A strict-correlation bound on the ground state of five electrons hopping on 10 sites of a honeycomb lattice

A finite lattice model has five spin-polarized electrons, at most one per site. Along two unit vectors at 60°, the sites are A (0,0), B (2,0), C (0,1), D (1,1), E (3,1), F (1,2), G (2,2), H (0,3), J (0,4), K (1,4):

  A   B
   C D   E
      F G
     H
      J K

The softened Coulomb pair energy 200/√(r² + 1) is rounded to w = 141, 100, 89, 71, 63, 55, 53, 49, 43 at squared distances r² = 1, 3, 4, 7, 9, 12, 13, 16, 21. A uniform field, adding 14 per unit of the first coordinate, gives the rounded site energies v = A 0, B 28, C 0, D 14, E 42, F 14, G 28, H 0, J 0, K 14. With n_i counting the particles on site i, the Hamiltonian is Ĥ = T + Σ v_i n_i + W, where W is the total repulsion and T hops with amplitude −t = −15 along the bonds AC, BD, CD, DF, EG, FG, FH, HJ, JK. E₀ is its lowest eigenvalue.

Bounds are rounded outwards (lower ones down, upper ones up). Gaps come from the printed numbers.

The pair energies are
   B   C   D   E   F   G   H   J   K
A 89 141 100  53  71  55  63  49  43
B    100 141 100 100  89  71  55  53
C        141  63 100  71  89  63  53
D             89 141 100 100  71  63
E                100 141  71  63  71
F                    141 141 100  89
G                        100  89 100
H                            141 100
J                                141

Upper bounds. Without hopping, the best configuration (list of occupied sites) is ACEJK, with repulsion 141 + 53 + 49 + 43 + 63 + 63 + 53 + 63 + 71 + 141 = 740 and site energy 56, so E₀ ≤ 796. A trial vector from diagonalizing 252 states gives E₀ ≤ 758.35, with ⟨n⟩ = A 0.96, B 0.51, C 0.23, D 0.28, E 0.90, F 0.04, G 0.10, H 0.57, J 0.47, K 0.94. Gaps are relative to the 37.65 that hopping gains.

Lower bounds. For any potential u, Ĥ = (T + Σ (v_i + u_i) n_i) + (W − Σ u_i n_i). The first part describes free fermions, and is at least the sum of its lowest filled levels, which are rounded down here. The second is classical, and is at least its minimum over the 252 configurations.
1. Take u = 0. The filled levels sum to −23.74 − 19.24 − 6.82 + 4.12 + 12.24 = −33.44. The classical minimum is 714, at ABEHK. So E₀ ≥ 680.56 (gap 207%).
2. Take u = −v, which leaves bare hopping. The filled levels sum to −32.26 − 22.58 − 18.32 − 10.49 − 5.44 = −89.09. The classical minimum is 740 + 56 = 796, at ACEJK. So E₀ ≥ 706.91 (gap 137%).
3. Take the mean field of the trial occupations, Σ_{j≠i} w_ij ⟨n_j⟩, rounded and shifted: u = (0, 106, 163, 185, 35, 236, 207, 124, 131, 38). The filled levels sum to −1.38 + 49.14 + 75.57 + 112.28 + 130.27 = 365.88. The classical minimum is 908 − 843 = 65, at BCFGJ. So E₀ ≥ 430.88 (gap 870%).
4. Maximize over u, which is Kohn–Sham theory with the strictly correlated functional, and round: u = (0, 22, 55, 58, 4, 85, 53, 64, 57, 22). The filled levels sum to −4.04 + 26.53 + 37.82 + 40.25 + 49.72 = 150.28. The classical minimum is 714 − 112 = 602, at ABEHK (tied with ABGHK, ACEFJ, ACEHK, ACEJK, ADEJK and BCEJK). So E₀ ≥ 752.28 (gap 16%).

Before u is rounded, mixtures of the free ground states and of the classical minima share one density, A 0.95, B 0.54, C 0.20, D 0.31, E 0.86, F 0.09, G 0.14, H 0.54, J 0.46, K 0.91 (uncertified). The determinant of the filled levels is itself a trial state, with energy at most 762.2. The gap of 6.07 has two sources: the trial vector lies 1.58 above step 4's sum of levels and 4.49 above its classical minimum. Eight of the vector's likeliest configurations are
configuration | repulsion W | Σu | W − Σu above its minimum | probability
ABEHK | 714 | 112 | 0 | 0.237
ABEJK | 717 | 105 | 10 | 0.145
ADEHK | 753 | 148 | 3 | 0.121
ADEJK | 743 | 141 | 0 | 0.118
ACEHK | 747 | 145 | 0 | 0.083
ACEJK | 740 | 138 | 0 | 0.081
ABGHK | 763 | 161 | 0 | 0.033
ABEHJ | 755 | 147 | 6 | 0.028

Changing the hopping, with u optimized anew and each gap relative to that hopping's gain:
t | E₀ ≥, with u = 0 | E₀ ≥, best u | E₀ ≤ | gap
3 | 723.2 | 792.29 | 794.00 | 86%
8 | 709.5 | 778.75 | 782.19 | 25%
15 | 680.5 | 752.28 | 758.35 | 16%
30 | 598.4 | 680.87 | 693.33 | 12%
80 | 306.1 | 405.65 | 426.77 | 5.7%
300 | −998.0 | −886.19 | −859.00 | 1.6%